A moment hierarchy for Cr₇Fe as a ring of 8

Sites 1…7 are Cr³⁺ (s = 3/2); site 8 is Fe²⁺ (s = 2). H = Σ J Sᵢ·Sⱼ over 8 bonds (model values, cm⁻¹):
J = 12 on 1–2, 2–3, 3–4, 4–5, 5–6, 6–7
J = 6 on 1–8, 7–8
It has 81,920 states and 2 site symmetries. Enclose its ground-state energy E₀.

Bounds, including those in the coupled state's steps, are rounded outwards (lower ones down, upper ones up). Gaps and percentages come from the printed bounds.

Luttinger–Tisza. As a matrix, J + diag(μ) ⪰ 0 for μ = 19.6 on {1,7}, 24 on {2…6} and 9.5 on {8}. Then H + ½Σ μSᵢ² is a sum of squares, and E₀ ≥ −½Σ μ s(s+1) = −½(2×19.6×3.75 + 5×24×3.75 + 9.5×6) ≥ −327.00. With s² instead, unentangled states have ⟨H⟩ ≥ −198.10.

Or split H into solvable pieces and their symmetry images, and add up the minima. S(A) sums the spins on the sites A:
  6 S₁·S(2,8) ≥ −6×(3/2)×(7/2 + 1) = −40.5; likewise S₇·S(6,8)
  6 S₂·S(1,3) ≥ −6×(3/2)×(3 + 1) = −36; likewise S₆·S(5,7)
  6 S₃·S(2,4) ≥ −6×(3/2)×(3 + 1) = −36; likewise S₅·S(4,6)
  6 S₄·S(3,5) ≥ −6×(3/2)×(3 + 1) = −36
Pairs in several pieces get their full J: 2×6 = 12 on 1–2, 2–3, 3–4 (and pairs equivalent by symmetry). So E₀ ≥ −2×40.5 − 2×36 − 2×36 − 36 = −261. Luttinger–Tisza's optimum would make 6 S₁·S(2,8) ≈ −51, below its minimum.

From above, couple spins of sizes a and b to c (a ⊗ b → c), step by step. In a coupled state Sᵢ acts as gᵢS(A) (projection theorem), with g = 1 at first. Joining A to B adds the energy K times the product S(A)·S(B), where K = Σ J gᵢgⱼ over the bonds between them:
  Align S(1,3) to 3: g = 1/2.
  Align S(6,8) to 7/2: g = 3/7 for s = 3/2 and 4/7 for s = 2.
  S(6,8) with S₇, 7/2 ⊗ 3/2 → 2: product (6 − 15.75 − 3.75)/2 = −6.75, K = 12×(3/7) + 6×(4/7) = 60/7, energy −405/7; g scales by (15.75 − 6.75)/6 = 3/2 and −1/2.
  S₄ with S(6,7,8), 3/2 ⊗ 2 → 7/2: product (15.75 − 3.75 − 6)/2 = 3, K = 0, energy 0; g scales by (3.75 + 3)/15.75 = 3/7 and 4/7.
  S(4,6,7,8) with S₅, 7/2 ⊗ 3/2 → 2: product (6 − 15.75 − 3.75)/2 = −6.75, K = 12×(3/7) + 12×(18/49) = 468/49, energy −3159/49; g scales by (15.75 − 6.75)/6 = 3/2 and −1/2.
  S₂ with S(4…8), 3/2 ⊗ 2 → 7/2: product (15.75 − 3.75 − 6)/2 = 3, K = 0, energy 0; g scales by (3.75 + 3)/15.75 = 3/7 and 4/7.
  S(1,3) with S(2,4…8), 3 ⊗ 7/2 → 1/2: product (0.75 − 12 − 15.75)/2 = −13.5, K = 2×12×(3/7)×(1/2) + 6×(144/343)×(1/2) + 12×(18/49)×(1/2) = 2952/343, energy < −116.186.
So E₀ ≤ −405/7 − 3159/49 − 116.186 < −238.51, with S = 1/2.

Matrix-product states of spin 1/2 keeping 10, 30 and 44 multiplets (0.7 s) certify E₀ ≤ −249.43, −249.46 and −249.46. From below, minimize ⟨H⟩ over moments that obey ⟨O†O⟩ ≥ 0 for O in a growing span of operators, and two commutator conditions that any ground state meets. Quadratics are Sᵢ·Sⱼ, Sᵢ×Sⱼ and the symmetric traceless tensors SᵢᵃSⱼᵇ (also with i = j). Gaps are relative to the best trial energy, −249.46:
  the identity and the 8 spins, which is Luttinger–Tisza with the best μ (16 moments, <0.1 s): E₀ ≥ −326.93, gap 31%
  + quadratics on the 8 bonds (94 moments, <0.1 s): E₀ ≥ −253.66, gap 1.7%
  + quadratics on 16 pairs within distance 2 (193 moments, 0.1 s): E₀ ≥ −252.24, gap 1.1%
  + quadratics on all 28 pairs (230 moments, 0.3 s): E₀ ≥ −250.99, gap 0.61%
  + ⟨[H, Sᵢ·Sⱼ×Sₖ]⟩ = 0 (230 moments, 0.2 s): E₀ ≥ −250.86, gap 0.56%
  + ⟨[O†, [H, O]]⟩ ≥ 0 (230 moments, 1 s): E₀ ≥ −250.59, gap 0.45%
  + Sᵢ(Sⱼ·Sₖ) and Sᵢ·Sⱼ×Sₖ on connected sites (554 moments, 1 s): E₀ ≥ −249.69, gap 0.092%
So −31.212 ≤ E₀/8 ≤ −31.182. Entanglement gains at least −198.1 + 249.46 = 51.36 cm⁻¹, and the enclosure's width, 0.23, is 0.45% of that.

The quadratics gain 75.94 in reaching −250.99. That bound falls to −255.03 (5% of the gain lost) without Sᵢ·Sⱼ, falls to −291.00 (53% of the gain lost) without Sᵢ×Sⱼ and falls to −251.12 (under 1% of the gain lost) without the tensors.

Uncertified mean ⟨Sᵢ·Sⱼ⟩ in the last relaxation (trial state in brackets), for 17 of the 28 pairs:
  distance 1: −2.91 (−2.91) on 2 pairs like 1–2, −3.59 (−3.59) on 2 pairs like 1–8, −2.84 (−2.83) on 2 pairs like 2–3, −2.85 (−2.85) on 2 pairs like 3–4
  distance 2: 2.00 (2.01) on 2 pairs like 1–3, 1.88 (1.88) on 1–7, 1.94 (1.94) on 2 pairs like 2–4
  distance 3: −1.82 (−1.83) on 2 pairs like 1–4
  distance 4: 1.69 (1.70) on 2 pairs like 1–5
The pieces' gap of 4.6% arises as the trial state's unrounded correlations give 6 S₁·S(2,8) ≈ −39.0 against −40.5, 6 S₂·S(1,3) ≈ −34.5 against −36, 6 S₃·S(2,4) ≈ −34.1 against −36 and 6 S₄·S(3,5) ≈ −34.2 against −36.

With ⟨H⟩ at most the trial energy, quadratics and commutators certify that in any ground state ⟨Sᵢ·Sⱼ⟩, averaged over the 2 pairs like 1–8, is in [−3.71, −3.44], below the unentangled limit −3. Likewise S(S+1) ≤ 1.3, so the total spin is 1/2. As no loop is frustrated, Lieb–Mattis agrees.